What an optimal P, Q and G certificate looks like

Example 1: [H₃C···H···CN]⁺ with H1 1.48 Å from C2 and 1.18 Å from C6 (singlet), in 6-31G

The reacting complex [H₃C···H···CN]⁺, with H1 1.48 Å from C2 and 1.18 Å from C6, in a straight line. Its nuclei are fixed at these points, in Å:
H1 0 −0.387 0
C2 0 −1.867 0
H3 0.51 −2.228 0.884
H4 −1.02 −2.228 0
H5 0.51 −2.228 −0.884
C6 0 0.793 0
N 0 1.931 0
We keep 16 electrons in 32 localized RHF/6-31G orbitals, and freeze 6 core electrons. Filled in Hartree–Fock: 1 = σ(H1–C6), 2 = σ(C2–H3), 3 = σ(C2–H4), 4 = σ(C2–H5), 5 = σ(C6–N), 6 = πx(C6–N), 7 = πz(C6–N), 8 = sp(N). Empty: 9 = σ*(H1–C6), 10 = py(C2), 11 = σ*(C2–H3), 12 = σ*(C2–H4), 13 = σ*(C2–H5), 14 = σ*(C6–N), 15 = πx*(C6–N), 16 = πz*(C6–N). Outer (empty, and beyond the valence shells): 17 = s on H1; 18–21 = s, px, py, pz on C2; 22 = s on H3; 23 = s on H4; 24 = s on H5; 25–28 = s, px, py, pz on C6; 29–32 = s, px, py, pz on N.

H is the Hamiltonian in these orbitals, defined by its integrals rounded to doubles, and E₀ is its lowest singlet energy, in this finite basis and not the continuum. Energies are in millihartree, measured from the Hartree–Fock energy, rounded to −131.94659 hartree. Hartree–Fock means the solution that our iterations reach, which need not be the lowest. Bounds are proved, rounding errors included, and other numbers are only computed. The bounds are rounded outwards, and the windows between them come from the printed numbers. A solve can stop short of its optimum, usually by under 0.1 millihartree, so two solves of the same program can differ slightly.

A lower bound L comes from a semidefinite program that writes H − L as a sum of squares, plus terms that vanish at this electron number and spin. The P, Q and G conditions supply the squares O†O in which O is a sum of terms a_p a_q (P), of terms a†_p a†_q (Q), or of terms a†_p a_q and a constant (G).

An upper bound comes from a trial state, for which we try two or more choices of orbitals and starting point, suggested by a rough solve of a larger program that also has squares of cubic operators, and keep the most promising. Apart from the bound, we compute the state's second-order perturbation correction, from a random sample of its terms if there are too many to sum.

A selected-CI trial state of about 1 million determinants in localized orbitals gives E₀ ≤ −334.9, and second-order perturbation theory would lower its energy by 3.7. P, Q and G give E₀ ≥ −442.8, so the window between the bounds is 107.9 wide.

Each condition splits into blocks by the spin of O. Singlet P has the terms b(p,q) = (a_p↑ a_q↓ + a_q↑ a_p↓)/√2 and b(p,p) = a_p↑ a_p↓, and singlet Q has their adjoints. Singlet G has e(p,q) = (a†_p↑ a_q↑ + a†_p↓ a_q↓)/√2. For a triplet block we show one spin component, which carries the weight of all three. Every term of G has its Hartree–Fock mean subtracted. A block's weight is the sum of its squared coefficients, its rank counts its orthogonal squares that weigh over 1 millihartree, and its slack is the mean of its squares in the trial state. The slacks add up to the window, apart from rounding. A spin multiplet of squares counts once in the rank, and in full in the weight.
block | rank | weight | slack
singlet P | 294 | 24000 | 12.37
triplet P | 224 | 43000 | 11.91
singlet Q | 19 | 1900 | 8.87
triplet Q | 3 | 340 | 2.27
singlet G | 181 | 34000 | 54.37
triplet G | 102 | 17000 | 18.04

Let Z be a block's Gram matrix, so that its squares sum to Σ Z_AB A†B over its terms A and B. A term's weight is Z_AA. Completing the square on A splits off Z_AA O†O, with O = Σ_B (Z_AB/Z_AA) B. The bound is tight only if O nearly annihilates the ground state. If Hartree–Fock dominates that state, O is built mostly of terms that annihilate Hartree–Fock, and uses the other terms X to cancel what correlation leaves. If X is nearly orthogonal to the rest of those, its best coefficient is about −Σ_B c_B ⟨X†B⟩/⟨X†X⟩, where the c_B are the coefficients of the terms that annihilate Hartree–Fock. Below, means are in the trial state, in thousandths.

Singlet P. Here are some of its heaviest terms.
term | orbitals | weight
b(29,29) | outer s(N) | 330
b(22,22) | outer s(H3) | 310
b(31,29) | outer py(N) and outer s(N) | 290
b(22,11) | outer s(H3) and σ*(C2–H3) | 280
b(31,31) | outer py(N) | 270
b(32,29) | outer pz(N) and outer s(N) | 270
b(17,17) | outer s(H1) | 240
b(30,30) | outer px(N) | 230

Complete the square on b(29,29). The largest term of O that doesn't annihilate Hartree–Fock is X = b(8,8), for sp(N), with ⟨X†X⟩ = 915. The largest that do are these.
term B | orbitals | coefficient | ⟨B†B⟩ | ⟨X†B⟩
b(29,29) | outer s(N) | 1.00 | 0.61 | −22
b(31,31) | outer py(N) | 0.20 | 0.67 | −22
b(32,32) | outer pz(N) | 0.20 | 0.33 | −6
b(30,30) | outer px(N) | 0.20 | 0.33 | −6
b(27,8) | outer py(C6) and sp(N) | −0.19 | 0.98 | 2
b(14,14) | σ*(C6–N) | 0.17 | 2.2 | −10
b(29,14) | outer s(N) and σ*(C6–N) | 0.17 | 0.32 | 9
These suggest −(−1.00·22 − 0.20·22 − 0.20·6 − 0.20·6 − 0.19·2 − 0.17·10 + 0.17·9)/915 = 0.032 for the coefficient of X, and the certificate has 0.071.
With only the terms that annihilate Hartree–Fock, ⟨O†O⟩ would be 3.3. With all its terms it is 0.96.

Complete the square on b(32,29). The largest term of O that doesn't annihilate Hartree–Fock is X = b(8,7), for sp(N) and πz(C6–N), with ⟨X†X⟩ = 919. The largest that do are these.
term B | orbitals | coefficient | ⟨B†B⟩ | ⟨X†B⟩
b(32,29) | outer pz(N) and outer s(N) | 1.00 | 0.43 | −18
b(32,14) | outer pz(N) and σ*(C6–N) | 0.22 | 0.30 | −7
b(32,31) | outer pz(N) and outer py(N) | 0.21 | 0.28 | −14
b(29,7) | outer s(N) and πz(C6–N) | 0.16 | 2.2 | −3
b(32,8) | outer pz(N) and sp(N) | 0.15 | 1.5 | −15
b(31,16) | outer py(N) and πz*(C6–N) | 0.14 | 0.82 | −26
These suggest −(−1.00·18 − 0.22·7 − 0.21·14 − 0.16·3 − 0.15·15 − 0.14·26)/919 = 0.031 for the coefficient of X, and the certificate has 0.058.
With only the terms that annihilate Hartree–Fock, ⟨O†O⟩ would be 1.5. With all its terms it is 1.0.

Triplet P. Here are some of its heaviest terms.
term | orbitals | weight
a22↑ a2↑ | outer s(H3) and σ(C2–H3) | 1300
a17↑ a1↑ | outer s(H1) and σ(H1–C6) | 930
a12↑ a3↑ | σ*(C2–H4) and σ(C2–H4) | 750
a14↑ a5↑ | σ*(C6–N) and σ(C6–N) | 630
a31↑ a8↑ | outer py(N) and sp(N) | 600
a30↑ a6↑ | outer px(N) and πx(C6–N) | 580
a27↑ a1↑ | outer py(C6) and σ(H1–C6) | 560
a9↑ a1↑ | σ*(H1–C6) and σ(H1–C6) | 540

Complete the square on a22↑ a2↑. Its largest terms are these.
term B | orbitals | coefficient | ⟨B†B⟩
a22↑ a2↑ | outer s(H3) and σ(C2–H3) | 1.00 | 0.068
a11↑ a2↑ | σ*(C2–H3) and σ(C2–H3) | 0.36 | 1.3
a22↑ a4↑ | outer s(H3) and σ(C2–H5) | −0.10 | 0.88
a22↑ a3↑ | outer s(H3) and σ(C2–H4) | −0.10 | 0.88
a22↑ a11↑ | outer s(H3) and σ*(C2–H3) | −0.09 | 0.0098
a22↑ a1↑ | outer s(H3) and σ(H1–C6) | −0.08 | 0.88
With only the terms that annihilate Hartree–Fock, ⟨O†O⟩ would be 0.10. With all its terms it is 0.10.

Complete the square on a30↑ a6↑. Its largest terms are these.
term B | orbitals | coefficient | ⟨B†B⟩
a30↑ a6↑ | outer px(N) and πx(C6–N) | 1.00 | 0.27
a29↑ a8↑ | outer s(N) and sp(N) | 0.46 | 0.42
a29↑ a5↑ | outer s(N) and σ(C6–N) | 0.37 | 2.7
a32↑ a7↑ | outer pz(N) and πz(C6–N) | 0.36 | 0.27
a14↑ a5↑ | σ*(C6–N) and σ(C6–N) | 0.34 | 3.9
With only the terms that annihilate Hartree–Fock, ⟨O†O⟩ would be 0.35. With all its terms it is 0.36.

Singlet Q. Here are some of its heaviest terms.
term | orbitals | weight
b(8,8)† | sp(N) | 270
b(3,3)† | σ(C2–H4) | 200
b(5,5)† | σ(C6–N) | 150
b(1,1)† | σ(H1–C6) | 150
b(8,5)† | sp(N) and σ(C6–N) | 74
b(8,6)† | sp(N) and πx(C6–N) | 69
b(7,7)† | πz(C6–N) | 39
b(7,5)† | πz(C6–N) and σ(C6–N) | 34

Complete the square on b(8,8)†. The largest term of O that doesn't annihilate Hartree–Fock is X = b(16,16)†, for πz*(C6–N), with ⟨X†X⟩ = 939. The largest that do are these.
term B | orbitals | coefficient | ⟨B†B⟩ | ⟨X†B⟩
b(8,8)† | sp(N) | 1.00 | 9.2 | −44
b(8,5)† | sp(N) and σ(C6–N) | 0.25 | 2.1 | 0
b(15,6)† | πx*(C6–N) and πx(C6–N) | −0.20 | 33.8 | 1
b(16,7)† | πz*(C6–N) and πz(C6–N) | −0.20 | 33.8 | 26
b(5,5)† | σ(C6–N) | 0.15 | 2.6 | −10
These suggest −(−1.00·44 − 0.20·1 − 0.20·26 − 0.15·10)/939 = 0.054 for the coefficient of X, and the certificate has 0.118.
With only the terms that annihilate Hartree–Fock, ⟨O†O⟩ would be 15.4. With all its terms it is 7.2.

Triplet Q. Here are some of its heaviest terms.
term | orbitals | weight
a†10↑ a†1↑ | py(C2) and σ(H1–C6) | 75
a†9↑ a†1↑ | σ*(H1–C6) and σ(H1–C6) | 58
a†10↑ a†3↑ | py(C2) and σ(C2–H4) | 45
a†7↑ a†6↑ | πz(C6–N) and πx(C6–N) | 22

Complete the square on a†10↑ a†1↑. The largest term of O that doesn't annihilate Hartree–Fock is X = a†10↑ a†9↑, for py(C2) and σ*(H1–C6), with ⟨X†X⟩ = 936. The largest that do are these.
term B | orbitals | coefficient | ⟨B†B⟩ | ⟨X†B⟩
a†10↑ a†1↑ | py(C2) and σ(H1–C6) | 1.00 | 16.6 | 1
a†9↑ a†1↑ | σ*(H1–C6) and σ(H1–C6) | 0.86 | 15.1 | 31
a†10↑ a†8↑ | py(C2) and sp(N) | 0.26 | 24.0 | −61
a†11↑ a†2↑ | σ*(C2–H3) and σ(C2–H3) | 0.13 | 5.1 | 0
a†13↑ a†4↑ | σ*(C2–H5) and σ(C2–H5) | 0.13 | 5.1 | 0
a†16↑ a†7↑ | πz*(C6–N) and πz(C6–N) | −0.13 | 9.2 | 0
These suggest −(1.00·1 + 0.86·31 − 0.26·61)/936 = −0.013 for the coefficient of X, and the certificate has −0.026.
With only the terms that annihilate Hartree–Fock, ⟨O†O⟩ would be 15.6. With all its terms it is 15.0.

Singlet G. Here are some of its heaviest terms.
term | orbitals | weight
e(5,14) | σ*(C6–N) → σ(C6–N) | 760
e(8,29) | outer s(N) → sp(N) | 720
e(3,23) | outer s(H4) → σ(C2–H4) | 600
e(3,12) | σ*(C2–H4) → σ(C2–H4) | 560
e(1,9) | σ*(H1–C6) → σ(H1–C6) | 500
e(1,17) | outer s(H1) → σ(H1–C6) | 480
e(5,5) | σ(C6–N) | 400
e(5,29) | outer s(N) → σ(C6–N) | 380

Complete the square on e(5,14). The largest term of O that doesn't annihilate Hartree–Fock is X = e(15,6), for πx(C6–N) → πx*(C6–N), with ⟨X†X⟩ = 962. The largest that do are these.
term B | orbitals | coefficient | ⟨B†B⟩ | ⟨X†B⟩
e(5,14) | σ*(C6–N) → σ(C6–N) | 1.00 | 10.0 | −56
e(7,16) | πz*(C6–N) → πz(C6–N) | 0.34 | 46.8 | −122
e(6,15) | πx*(C6–N) → πx(C6–N) | 0.34 | 46.8 | −128
e(5,25) | outer s(C6) → σ(C6–N) | −0.30 | 0.82 | 4
e(7,32) | outer pz(N) → πz(C6–N) | 0.28 | 3.4 | −8
e(6,30) | outer px(N) → πx(C6–N) | 0.28 | 3.4 | −5
e(5,31) | outer py(N) → σ(C6–N) | −0.27 | 0.72 | 3
These suggest −(−1.00·56 − 0.34·122 − 0.34·128 − 0.30·4 − 0.28·8 − 0.28·5 − 0.27·3)/962 = 0.152 for the coefficient of X, and the certificate has 0.187.
With only the terms that annihilate Hartree–Fock, ⟨O†O⟩ would be 81.6. With all its terms it is 3.5.

Complete the square on e(8,29). The largest term of O that doesn't annihilate Hartree–Fock is X = e(16,7), for πz(C6–N) → πz*(C6–N), with ⟨X†X⟩ = 962. The largest that do are these.
term B | orbitals | coefficient | ⟨B†B⟩ | ⟨X†B⟩
e(8,29) | outer s(N) → sp(N) | 1.00 | 3.8 | −27
e(8,31) | outer py(N) → sp(N) | 0.43 | 3.3 | −15
e(7,32) | outer pz(N) → πz(C6–N) | 0.31 | 3.4 | −5
e(6,30) | outer px(N) → πx(C6–N) | 0.31 | 3.4 | −8
e(8,8) | sp(N) | −0.24 | 56.5 | 11
e(5,14) | σ*(C6–N) → σ(C6–N) | 0.23 | 10.0 | −56
These suggest −(−1.00·27 − 0.43·15 − 0.31·5 − 0.31·8 − 0.24·11 − 0.23·56)/962 = 0.055 for the coefficient of X, and the certificate has 0.107.
With only the terms that annihilate Hartree–Fock, ⟨O†O⟩ would be 38.8. With all its terms it is 1.6.

Triplet G. Here are some of its heaviest terms.
term | orbitals | weight
a†4↓ a24↑ | outer s(H5) → σ(C2–H5) | 690
a†1↓ a17↑ | outer s(H1) → σ(H1–C6) | 510
a†5↓ a14↑ | σ*(C6–N) → σ(C6–N) | 380
a†8↓ a29↑ | outer s(N) → sp(N) | 330
a†1↓ a9↑ | σ*(H1–C6) → σ(H1–C6) | 300
a†3↓ a12↑ | σ*(C2–H4) → σ(C2–H4) | 290
a†3↓ a18↑ | outer s(C2) → σ(C2–H4) | 230
a†1↓ a27↑ | outer py(C6) → σ(H1–C6) | 210

Complete the square on a†4↓ a24↑. The largest term of O that doesn't annihilate Hartree–Fock is X = a†13↓ a4↑, for σ(C2–H5) → σ*(C2–H5), with ⟨X†X⟩ = 983. The largest that do are these.
term B | orbitals | coefficient | ⟨B†B⟩ | ⟨X†B⟩
a†4↓ a24↑ | outer s(H5) → σ(C2–H5) | 1.00 | 0.65 | 10
a†4↓ a13↑ | σ*(C2–H5) → σ(C2–H5) | 0.37 | 7.5 | 80
a†4↓ a18↑ | outer s(C2) → σ(C2–H5) | 0.20 | 0.16 | −4
a†4↓ a17↑ | outer s(H1) → σ(C2–H5) | −0.14 | 0.038 | 0
a†24↓ a24↑ | outer s(H5) | −0.11 | 0.51 | 0
These suggest −(1.00·10 + 0.37·80 − 0.20·4)/983 = −0.039 for the coefficient of X, and the certificate has −0.045.
With only the terms that annihilate Hartree–Fock, ⟨O†O⟩ would be 2.4. With all its terms it is 0.16.

Complete the square on a†3↓ a12↑. The largest term of O that doesn't annihilate Hartree–Fock is X = a†12↓ a3↑, for σ(C2–H4) → σ*(C2–H4), with ⟨X†X⟩ = 983. The largest that do are these.
term B | orbitals | coefficient | ⟨B†B⟩ | ⟨X†B⟩
a†3↓ a12↑ | σ*(C2–H4) → σ(C2–H4) | 1.00 | 7.5 | 80
a†3↓ a23↑ | outer s(H4) → σ(C2–H4) | 0.85 | 0.66 | 10
a†4↓ a13↑ | σ*(C2–H5) → σ(C2–H5) | 0.25 | 7.5 | 10
a†2↓ a11↑ | σ*(C2–H3) → σ(C2–H3) | 0.25 | 7.5 | 10
a†3↓ a18↑ | outer s(C2) → σ(C2–H4) | 0.20 | 0.16 | −4
a†3↓ a3↑ | σ(C2–H4) | 0.19 | 4.7 | 11
a†12↓ a18↑ | outer s(C2) → σ*(C2–H4) | −0.18 | 0.64 | −1
These suggest −(1.00·80 + 0.85·10 + 0.25·10 + 0.25·10 − 0.20·4 + 0.19·11 + 0.18·1)/983 = −0.097 for the coefficient of X, and the certificate has −0.118.
With only the terms that annihilate Hartree–Fock, ⟨O†O⟩ would be 13.9. With all its terms it is 1.5.

Example 2: protonated hydrogen cyanide with its C–N–H4 angle at 155°, in cc-pVDZ

The definitions and methods carry over from above, with every symbol now referring to this example.

Protonated hydrogen cyanide (CH₂N⁺, SMILES C#[NH+]), with its C–N–H4 angle set to 155°. Its nuclei are fixed at these points, in Å:
C −0.378 0.459 0
N 0.299 −0.449 0
H3 −1.02 1.321 0
H4 1.193 −0.931 0
We keep 10 electrons in 36 localized RHF/cc-pVDZ orbitals, and freeze 4 core electrons. Filled in Hartree–Fock: 1 = σ(C–N), 2 = π(C–N), 3 = πz(C–N), 4 = σ(C–H3), 5 = σ(N–H4). Empty: 6 = σ*(C–N), 7 = π*(C–N), 8 = πz*(C–N), 9 = σ*(C–H3), 10 = σ*(N–H4). Outer (empty, and beyond the valence shells): 11–19 = s, px, py, pz, dxy, dyz, dz², dxz, dx²−y² on C; 20–28 = s, px, py, pz, dxy, dyz, dz², dxz, dx²−y² on N; 29–32 = s, px, py, pz on H3; 33–36 = s, px, py, pz on H4.

Energies are in millihartree, measured from the Hartree–Fock energy, rounded to −93.16254 hartree.

A selected-CI trial state of about 1 million determinants in natural orbitals gives E₀ ≤ −301.8, and second-order perturbation theory would lower its energy by 1.9. P, Q and G give E₀ ≥ −364.0, so the window between the bounds is 62.2 wide.

block | rank | weight | slack
singlet P | 493 | 80000 | 10.97
triplet P | 419 | 160000 | 10.54
singlet Q | 6 | 730 | 1.96
triplet Q | 1 | 17 | 0.03
singlet G | 162 | 64000 | 26.94
triplet G | 105 | 34000 | 11.65

Singlet P. Here are some of its heaviest terms.
term | orbitals | weight
b(32,32) | outer pz(H3) | 620
b(30,30) | outer px(H3) | 620
b(31,31) | outer py(H3) | 620
b(34,34) | outer px(H4) | 590
b(35,35) | outer py(H4) | 560
b(36,36) | outer pz(H4) | 560
b(31,30) | outer py(H3) and outer px(H3) | 550
b(32,31) | outer pz(H3) and outer py(H3) | 500

Complete the square on b(32,32). The largest term of O that doesn't annihilate Hartree–Fock is X = b(4,4), for σ(C–H3), with ⟨X†X⟩ = 975. The largest that do are these.
term B | orbitals | coefficient | ⟨B†B⟩ | ⟨X†B⟩
b(32,32) | outer pz(H3) | 1.00 | 0.26 | −16
b(9,9) | σ*(C–H3) | 0.22 | 5.1 | −70
b(30,30) | outer px(H3) | 0.19 | 0.20 | −14
b(29,4) | outer s(H3) and σ(C–H3) | −0.19 | 0.38 | 6
b(29,9) | outer s(H3) and σ*(C–H3) | 0.19 | 0.26 | −16
b(31,31) | outer py(H3) | 0.17 | 0.17 | −13
These suggest −(−1.00·16 − 0.22·70 − 0.19·14 − 0.19·6 − 0.19·16 − 0.17·13)/975 = 0.041 for the coefficient of X, and the certificate has 0.052.
With only the terms that annihilate Hartree–Fock, ⟨O†O⟩ would be 2.0. With all its terms it is 0.07.

Complete the square on b(35,35). The largest term of O that doesn't annihilate Hartree–Fock is X = b(5,5), for σ(N–H4), with ⟨X†X⟩ = 975. The largest that do are these.
term B | orbitals | coefficient | ⟨B†B⟩ | ⟨X†B⟩
b(35,35) | outer py(H4) | 1.00 | 0.16 | −11
b(10,10) | σ*(N–H4) | 0.22 | 4.7 | −65
b(33,10) | outer s(H4) and σ*(N–H4) | 0.20 | 0.36 | −17
b(36,36) | outer pz(H4) | 0.18 | 0.18 | −13
b(33,5) | outer s(H4) and σ(N–H4) | −0.17 | 0.48 | 2
b(34,34) | outer px(H4) | 0.14 | 0.10 | −10
These suggest −(−1.00·11 − 0.22·65 − 0.20·17 − 0.18·13 − 0.17·2 − 0.14·10)/975 = 0.034 for the coefficient of X, and the certificate has 0.045.
With only the terms that annihilate Hartree–Fock, ⟨O†O⟩ would be 1.5. With all its terms it is 0.13.

Triplet P. Here are some of its heaviest terms.
term | orbitals | weight
a31↑ a4↑ | outer py(H3) and σ(C–H3) | 2700
a34↑ a5↑ | outer px(H4) and σ(N–H4) | 2600
a30↑ a4↑ | outer px(H3) and σ(C–H3) | 2300
a32↑ a4↑ | outer pz(H3) and σ(C–H3) | 1800
a35↑ a5↑ | outer py(H4) and σ(N–H4) | 1800
a36↑ a5↑ | outer pz(H4) and σ(N–H4) | 1700
a28↑ a24↑ | outer dx²−y²(N) and outer dxy(N) | 1200
a32↑ a30↑ | outer pz(H3) and outer px(H3) | 1100

Complete the square on a31↑ a4↑. Its largest terms are these.
term B | orbitals | coefficient | ⟨B†B⟩
a31↑ a4↑ | outer py(H3) and σ(C–H3) | 1.00 | 0.039
a30↑ a4↑ | outer px(H3) and σ(C–H3) | −0.24 | 0.048
a31↑ a9↑ | outer py(H3) and σ*(C–H3) | −0.13 | 0.0088
a29↑ a4↑ | outer s(H3) and σ(C–H3) | 0.08 | 0.043
a31↑ a29↑ | outer py(H3) and outer s(H3) | −0.08 | 0.0010
a15↑ a4↑ | outer dxy(C) and σ(C–H3) | −0.08 | 0.62
a9↑ a4↑ | σ*(C–H3) and σ(C–H3) | 0.08 | 1.3
With only the terms that annihilate Hartree–Fock, ⟨O†O⟩ would be 0.02. With all its terms it is 0.01.

Complete the square on a35↑ a5↑. Its largest terms are these.
term B | orbitals | coefficient | ⟨B†B⟩
a35↑ a5↑ | outer py(H4) and σ(N–H4) | 1.00 | 0.17
a35↑ a2↑ | outer py(H4) and π(C–N) | 0.30 | 0.30
a34↑ a5↑ | outer px(H4) and σ(N–H4) | −0.20 | 0.054
a34↑ a2↑ | outer px(H4) and π(C–N) | −0.17 | 0.30
a35↑ a10↑ | outer py(H4) and σ*(N–H4) | −0.12 | 0.039
a10↑ a2↑ | σ*(N–H4) and π(C–N) | −0.11 | 7.9
a33↑ a2↑ | outer s(H4) and π(C–N) | −0.11 | 0.63
With only the terms that annihilate Hartree–Fock, ⟨O†O⟩ would be 0.04. With all its terms it is 0.04.

Singlet Q. Here are some of its heaviest terms.
term | orbitals | weight
b(5,5)† | σ(N–H4) | 170
b(4,4)† | σ(C–H3) | 160
b(1,1)† | σ(C–N) | 160
b(3,1)† | πz(C–N) and σ(C–N) | 55
b(2,1)† | π(C–N) and σ(C–N) | 53
b(2,2)† | π(C–N) | 37
b(3,3)† | πz(C–N) | 37
b(4,1)† | σ(C–H3) and σ(C–N) | 11

Complete the square on b(5,5)†. The largest term of O that doesn't annihilate Hartree–Fock is X = b(10,10)†, for σ*(N–H4), with ⟨X†X⟩ = 986. The largest that do are these.
term B | orbitals | coefficient | ⟨B†B⟩ | ⟨X†B⟩
b(5,5)† | σ(N–H4) | 1.00 | 9.0 | −65
b(2,2)† | π(C–N) | 0.16 | 19.0 | −10
b(1,1)† | σ(C–N) | 0.15 | 3.1 | −4
b(3,3)† | πz(C–N) | 0.14 | 19.0 | −7
b(5,2)† | σ(N–H4) and π(C–N) | 0.11 | 4.5 | −12
b(7,2)† | π*(C–N) and π(C–N) | −0.10 | 32.9 | 0
b(8,3)† | πz*(C–N) and πz(C–N) | −0.09 | 32.1 | 0
These suggest −(−1.00·65 − 0.16·10 − 0.15·4 − 0.14·7 − 0.11·12)/986 = 0.070 for the coefficient of X, and the certificate has 0.085.
With only the terms that annihilate Hartree–Fock, ⟨O†O⟩ would be 13.0. With all its terms it is 2.8.

Triplet Q. Here are some of its heaviest terms.
term | orbitals | weight
a†3↑ a†2↑ | πz(C–N) and π(C–N) | 16

Complete the square on a†3↑ a†2↑. The largest term of O that doesn't annihilate Hartree–Fock is X = a†8↑ a†7↑, for πz*(C–N) and π*(C–N), with ⟨X†X⟩ = 936. The largest that do are these.
term B | orbitals | coefficient | ⟨B†B⟩ | ⟨X†B⟩
a†3↑ a†2↑ | πz(C–N) and π(C–N) | 1.00 | 5.3 | −48
a†3↑ a†1↑ | πz(C–N) and σ(C–N) | 0.11 | 1.3 | 0
a†5↑ a†3↑ | σ(N–H4) and πz(C–N) | 0.08 | 1.7 | −2
a†4↑ a†3↑ | σ(C–H3) and πz(C–N) | 0.08 | 1.6 | 0
These suggest −(−1.00·48 − 0.08·2)/936 = 0.051 for the coefficient of X, and the certificate has 0.050.
With only the terms that annihilate Hartree–Fock, ⟨O†O⟩ would be 5.2. With all its terms it is 2.1.

Singlet G. Here are some of its heaviest terms.
term | orbitals | weight
e(5,34) | outer px(H4) → σ(N–H4) | 1400
e(4,31) | outer py(H3) → σ(C–H3) | 1300
e(4,30) | outer px(H3) → σ(C–H3) | 1100
e(5,35) | outer py(H4) → σ(N–H4) | 910
e(4,32) | outer pz(H3) → σ(C–H3) | 850
e(5,36) | outer pz(H4) → σ(N–H4) | 840
e(1,6) | σ*(C–N) → σ(C–N) | 830
e(1,15) | outer dxy(C) → σ(C–N) | 710

Complete the square on e(5,34). The largest term of O that doesn't annihilate Hartree–Fock is X = e(10,5), for σ(N–H4) → σ*(N–H4), with ⟨X†X⟩ = 983. The largest that do are these.
term B | orbitals | coefficient | ⟨B†B⟩ | ⟨X†B⟩
e(5,34) | outer px(H4) → σ(N–H4) | 1.00 | 0.40 | −6
e(5,20) | outer s(N) → σ(N–H4) | −0.17 | 1.0 | 7
e(5,33) | outer s(H4) → σ(N–H4) | 0.17 | 0.78 | −12
e(5,10) | σ*(N–H4) → σ(N–H4) | 0.14 | 9.4 | −65
e(5,35) | outer py(H4) → σ(N–H4) | −0.13 | 0.38 | 1
e(3,36) | outer pz(H4) → πz(C–N) | −0.13 | 0.40 | 13
e(2,35) | outer py(H4) → π(C–N) | −0.13 | 0.36 | 11
These suggest −(−1.00·6 − 0.17·7 − 0.17·12 − 0.14·65 − 0.13·1 − 0.13·13 − 0.13·11)/983 = 0.022 for the coefficient of X, and the certificate has 0.027.
With only the terms that annihilate Hartree–Fock, ⟨O†O⟩ would be 1.9. With all its terms it is 0.09.

Complete the square on e(1,15). The largest term of O that doesn't annihilate Hartree–Fock is X = e(8,3), for πz(C–N) → πz*(C–N), with ⟨X†X⟩ = 964. The largest that do are these.
term B | orbitals | coefficient | ⟨B†B⟩ | ⟨X†B⟩
e(1,15) | outer dxy(C) → σ(C–N) | 1.00 | 0.32 | 1
e(1,6) | σ*(C–N) → σ(C–N) | −0.49 | 9.2 | −55
e(1,17) | outer dz²(C) → σ(C–N) | 0.38 | 0.15 | 0
e(5,15) | outer dxy(C) → σ(N–H4) | −0.28 | 0.056 | 1
e(3,18) | outer dxz(C) → πz(C–N) | −0.21 | 1.2 | −3
e(2,19) | outer dx²−y²(C) → π(C–N) | −0.21 | 1.0 | −4
e(3,16) | outer dyz(C) → πz(C–N) | 0.19 | 1.2 | 4
e(1,24) | outer dxy(N) → σ(C–N) | −0.18 | 0.67 | 2
These suggest −(1.00·1 + 0.49·55 − 0.28·1 + 0.21·3 + 0.21·4 + 0.19·4 − 0.18·2)/964 = −0.031 for the coefficient of X, and the certificate has −0.043.
With only the terms that annihilate Hartree–Fock, ⟨O†O⟩ would be 8.9. With all its terms it is 0.56.

Triplet G. Here are some of its heaviest terms.
term | orbitals | weight
a†5↓ a34↑ | outer px(H4) → σ(N–H4) | 1300
a†4↓ a31↑ | outer py(H3) → σ(C–H3) | 1300
a†4↓ a30↑ | outer px(H3) → σ(C–H3) | 1200
a†4↓ a32↑ | outer pz(H3) → σ(C–H3) | 940
a†5↓ a35↑ | outer py(H4) → σ(N–H4) | 870
a†5↓ a36↑ | outer pz(H4) → σ(N–H4) | 810
a†1↓ a15↑ | outer dxy(C) → σ(C–N) | 440
a†3↓ a26↑ | outer dz²(N) → πz(C–N) | 430

Complete the square on a†5↓ a34↑. The largest term of O that doesn't annihilate Hartree–Fock is X = a†34↓ a5↑, for σ(N–H4) → outer px(H4), with ⟨X†X⟩ = 983. The largest that do are these.
term B | orbitals | coefficient | ⟨B†B⟩ | ⟨X†B⟩
a†5↓ a34↑ | outer px(H4) → σ(N–H4) | 1.00 | 0.26 | 10
a†5↓ a35↑ | outer py(H4) → σ(N–H4) | −0.15 | 0.33 | 2
a†2↓ a35↑ | outer py(H4) → π(C–N) | −0.12 | 0.072 | 0
a†3↓ a36↑ | outer pz(H4) → πz(C–N) | −0.12 | 0.058 | −1
a†2↓ a34↑ | outer px(H4) → π(C–N) | 0.09 | 0.040 | 1
These suggest −(1.00·10 − 0.15·2 + 0.12·1 + 0.09·1)/983 = −0.010 for the coefficient of X, and the certificate has −0.012.
With only the terms that annihilate Hartree–Fock, ⟨O†O⟩ would be 0.29. With all its terms it is 0.03.

Complete the square on a†4↓ a31↑. The largest term of O that doesn't annihilate Hartree–Fock is X = a†31↓ a4↑, for σ(C–H3) → outer py(H3), with ⟨X†X⟩ = 981. The largest that do are these.
term B | orbitals | coefficient | ⟨B†B⟩ | ⟨X†B⟩
a†4↓ a31↑ | outer py(H3) → σ(C–H3) | 1.00 | 0.38 | 13
a†4↓ a30↑ | outer px(H3) → σ(C–H3) | −0.21 | 0.45 | 2
a†3↓ a32↑ | outer pz(H3) → πz(C–N) | −0.07 | 0.035 | 0
a†4↓ a15↑ | outer dxy(C) → σ(C–H3) | −0.07 | 0.37 | 6
a†2↓ a31↑ | outer py(H3) → π(C–N) | −0.06 | 0.030 | −1
a†2↓ a30↑ | outer px(H3) → π(C–N) | −0.05 | 0.032 | 0
a†4↓ a21↑ | outer px(N) → σ(C–H3) | 0.05 | 0.066 | −1
a†5↓ a31↑ | outer py(H3) → σ(N–H4) | 0.05 | 0.0087 | 1
These suggest −(1.00·13 − 0.21·2 − 0.07·6 + 0.06·1 − 0.05·1 + 0.05·1)/981 = −0.012 for the coefficient of X, and the certificate has −0.014.
With only the terms that annihilate Hartree–Fock, ⟨O†O⟩ would be 0.33. With all its terms it is 0.02.